Young-diagram inequalities for an SU(3) strip with three sites and three squares per cell

For each n ∈ ℤ, the sites aₙ, bₙ and cₙ have three states (colours), P swaps two sites, and

H = Σₙ [P(aₙ, bₙ) + P(aₙ, cₙ) + P(cₙ, aₙ₊₁) + P(aₙ, bₙ₊₁) + P(bₙ, aₙ₊₁)].

Bound the ground-state energy per cell, e, in exact rationals.

Bounds are rounded outwards (lower ones down, upper ones up). The gap and percentages come from the printed bounds, and the one after “at most” is rounded up.

Averaged over n, let x = ⟨P(aₙ, bₙ)⟩, y = ⟨P(aₙ, cₙ) + P(cₙ, aₙ₊₁)⟩/2 and z = ⟨P(aₙ, bₙ₊₁) + P(bₙ, aₙ₊₁)⟩/2, so that e = x + 2y + 2z. A block here is two groups of sites, with one coupling inside each and one between them. The sum P(A) of all swaps in a group equals Σ(column − row) over the boxes of its Young diagram, which has at most three rows and is written by row lengths. The swaps across are P(A; B) = P(A ∪ B) − P(A) − P(B), and α⊗β → γ gives the diagrams of A, B and A ∪ B. A block's lowest level, averaged over its images under the lattice's symmetries, is a linear inequality on the means, and a linear program combines these.

Single bonds give x ≥ −1, y ≥ −1 and z ≥ −1, so e ≥ −1 − 2 − 2 = −5. Such blocks of three gain nothing in x, y and z alone.

Blocks of four sites:
- P(a₁, a₂; b₁, c₁) is least for [11]⊗[2] → [211], at −2 + 1 − 1 = −2, tied with [2]⊗[11] → [211] and [2]⊗[2] → [22], so x + 2y + z ≥ −2 (the last optimum had −4).
- P(a₁, a₂; b₁, b₂) is least for [11]⊗[2] → [211], at −2 + 1 − 1 = −2, tied with [2]⊗[11] → [211] and [2]⊗[2] → [22], so x + z ≥ −1 (was −2).
- P(b₁, c₁, b₃; a₂) is least for [21]⊗[1] → [211], at −2 − 0 = −2, so y + 2z ≥ −2 (was −3).
Then e = (3/4)(x + 2y + z) + (1/4)(x + z) + (1/2)(y + 2z) ≥ −3/2 − 1/4 − 1 = −11/4 = −2.75. An optimal point is x = −1/4, y = −1/2, z = −3/4.

Blocks of five sites:
- P(b₁, c₁, c₂, b₃; a₂) is least for [22]⊗[1] → [221], at −2 − 0 = −2, tied with [31]⊗[1] → [311], so y + z ≥ −1 (was −5/4).
Then e = (1/2)(x + 2y + z) + (1/2)(x + z) + (y + z) ≥ −1 − 1/2 − 1 = −5/2 = −2.5. An optimal point is x = −1/2, y = −1/2, z = −1/2.

Blocks of six sites:
- P(b₁, c₁, b₂, c₂, b₃; a₂) is least for [32]⊗[1] → [321], at 0 − 2 = −2, tied with [41]⊗[1] → [411], so x + 2y + 2z ≥ −2 (was −5/2).
Then e = (x + 2y + 2z) ≥ −2. An optimal point is x = −1, y = −1/2, z = 0.

All two-group blocks of up to six among nine consecutive sites (ordered a₁, b₁, c₁, a₂, …), with 16 unknowns, stay at −2.

From above, take products of antisymmetrized blocks. A swap is −1 inside one, and between blocks its mean is the chance of equal colours. Periods of 1, 2, 3 and 4 cells were searched.
- Single sites, repeated every cell: give colour 1 to a₁ and colour 2 to b₁, c₁. Then x = 0, y = 0 and z = 0, so e ≤ 0.
- Pairs, repeated every cell: antisymmetrize c₁a₂ in colours {1, 2}; give colour 3 to b₁. Then x = 0, y = (−1 + 1/2)/2 = −1/4 and z = 0, so e ≤ −1/2 = −0.5.
- Up to three sites, repeated every cell: antisymmetrize a₁b₁c₁ in a singlet. Then x = −1, y = (1/3 − 1)/2 = −1/3 and z = 1/3, so e ≤ −1.

Numerically, weighted clusters of 9 sites certify e ≥ −1.999 (0.8 s for the best cluster tried), and a matrix-product state of bond dimension 32 certifies e ≤ −1.785 (6 s). The gap between the rational bounds −2 and −1 is 1.00, about 29% of the best upper bound's depth below the infinite-temperature energy of 5/3. By the numerical bounds, the rational lower bound's own error is at most 22% of that gap.

The matrix-product state has x = −0.252, y = −0.462 and z = −0.305 (uncertified).

With coupling J on the z bonds, e = x + 2y + 2Jz. Other blocks then matter too:
- P(c₁, b₂, c₂; a₂) is least for [21]⊗[1] → [211], at −2 − 0 = −2, so x + 2y ≥ −2.

J | optimal x, y, z | e ≥
0 to 1 | −1, −1/2, 0 | −2
1 to 4 | 0, 0, −1 | −2J